A two-dimensional donor in a lens-shaped cavity and an electric field

Hard parabolas keep an electron to r + z < 6 and r − z < 6, with H = −½∇² − 1/r + 0.05z, in effective atomic units. Enclose E, the lowest level that is odd in y, in the continuum (y, z) plane.

Bounds are rounded outwards (lower ones down, upper ones up), as are the least and greatest ratios before they are added. Gaps come from the printed numbers.

The cavity runs from z = −3 to 3, so the free atom gives E ≥ −2/9 − 0.15.

With ξ = r + z, η = r − z and ψ = y f(ξ)g(η), r(H − ε)ψ/ψ = α(ξ) + β(η) − 1, where
  αf = −ξf″ − 1.5f′ + (0.0125ξ² − ½εξ)f,
  βg = −ηg″ − 1.5g′ + (−0.0125η² − ½εη)g.
For positive f and g that vanish at the wall, min α + min β ≥ 1 proves E ≥ ε, and max α + max β ≤ 1 proves E ≤ ε, since (H − ε)ψ/ψ then has one sign (Barta). Put ξ = 6t in f and η = 6t in g, with derivatives in t from now on. When a quotient's numerator and denominator are expanded in t^j(1 − t)^(n − j), it is a weighted mean of the ratios of their coefficients.

At ε = −0.13:
  αf = −(1/6)t f″ − 0.25f′ + (0.39t + 0.45t²)f, and a finite α needs f″(1) = −(3/2)f′(1),
  f = (1 − t)(12 − 15t + 9t² − 2t³) = 12 − 27t + 24t² − 11t³ + 2t⁴,
  α = (6.75 − 8.57t + 5.55t² − 3.24t³ + 3.27t⁴ − 0.9t⁵)/(12 − 15t + 9t² − 2t³),
  with ratios 6.75/12 ≈ 0.5625, 25.18/45 ≈ 0.5596, 38.77/69 ≈ 0.5619, 29.49/55 ≈ 0.5362, 12.91/23 ≈ 0.5613, 2.86/4 ≈ 0.7150.
  3βg = −0.5t g″ − 0.75g′ + (1.17t − 1.35t²)g, and a finite β needs g″(1) = −(3/2)g′(1),
  g = (1 − t)(67 − 58t + 39t² − 20t³ + 4t⁴) = 67 − 125t + 97t² − 59t³ + 24t⁴ − 4t⁵,
  β = (93.75 − 70.36t + 2.69t² + 68.93t³ − 76.05t⁴ + 31.68t⁵ − 5.4t⁶)/[3(67 − 58t + 39t² − 20t³ + 4t⁴)],
  with ratios 93.75/201 ≈ 0.4664, 492.14/1032 ≈ 0.4769, 1057.14/2262 ≈ 0.4673, 1251.09/2688 ≈ 0.4654, 849.53/1809 ≈ 0.4696, 307.83/648 ≈ 0.4750, 45.24/96 ≈ 0.4713.
Since 0.536 + 0.465 > 1, E ≥ −0.13.

At ε = −0.09:
  αf = −(1/6)t f″ − 0.25f′ + (0.27t + 0.45t²)f,
  f = (1 − t)(12 − 14t + 7t² − t³) = 12 − 26t + 21t² − 8t³ + t⁴,
  α = (6.5 − 7.76t + 4.62t² − 4.41t³ + 2.88t⁴ − 0.45t⁵)/(12 − 14t + 7t² − t³),
  with ratios 6.5/12 ≈ 0.5417, 24.74/46 ≈ 0.5378, 38.58/71 ≈ 0.5434, 27.89/56 ≈ 0.4980, 9.38/23 ≈ 0.4078, 1.38/4 ≈ 0.3450.
  6βg = −t g″ − 1.5g′ + (1.62t − 2.7t²)g,
  g = (1 − t)(8 − 6t + 4t² − 3t³ + t⁴) = 8 − 14t + 10t² − 7t³ + 4t⁴ − t⁵,
  β = (21 − 16.04t + 13.18t² − 4.82t³ − 15.66t⁴ + 9.72t⁵ − 2.7t⁶)/[6(8 − 6t + 4t² − 3t³ + t⁴)],
  with ratios 21/48 ≈ 0.4375, 109.96/252 ≈ 0.4363, 247.98/564 ≈ 0.4397, 307.5/678 ≈ 0.4535, 203.56/456 ≈ 0.4464, 62.46/162 ≈ 0.3856, 4.68/24 ≈ 0.1950.
Since 0.544 + 0.454 < 1, E ≤ −0.09.

Polynomials fitted to flatten α and β do better, and are checked exactly. Numerical solutions guide the fits and each ε. The ranges are taken at ε ≈ E, and gaps are relative to the free level's binding 2/9. Degrees 2 and 3 gave no enclosure.
degree | range of α | range of β | lower | upper | relative gap | seconds
4 | 0.013 | 0.028 | −0.135 | −0.099 | 0.16 | 0.2
6 | 3.8e-4 | 4.4e-4 | −0.11097 | −0.11045 | 0.0023 | 0.1
8 | 1.4e-6 | 3.9e-6 | −0.1107170 | −0.1107135 | 1.6e-5 | 0.1
11 | 5.2e-11 | 2.4e-9 | −0.1107152011 | −0.1107151994 | 7.7e-9 | 0.2
α and β approach the separation constants 0.5463 and 0.4537 (uncertified).

Varying the limit on r + z:
limit on r + z | lower | upper
4.2 | −0.02070 | −0.02069
5.4 | −0.09142 | −0.09141
6 | −0.11072 | −0.11071
8.4 | −0.14304 | −0.14303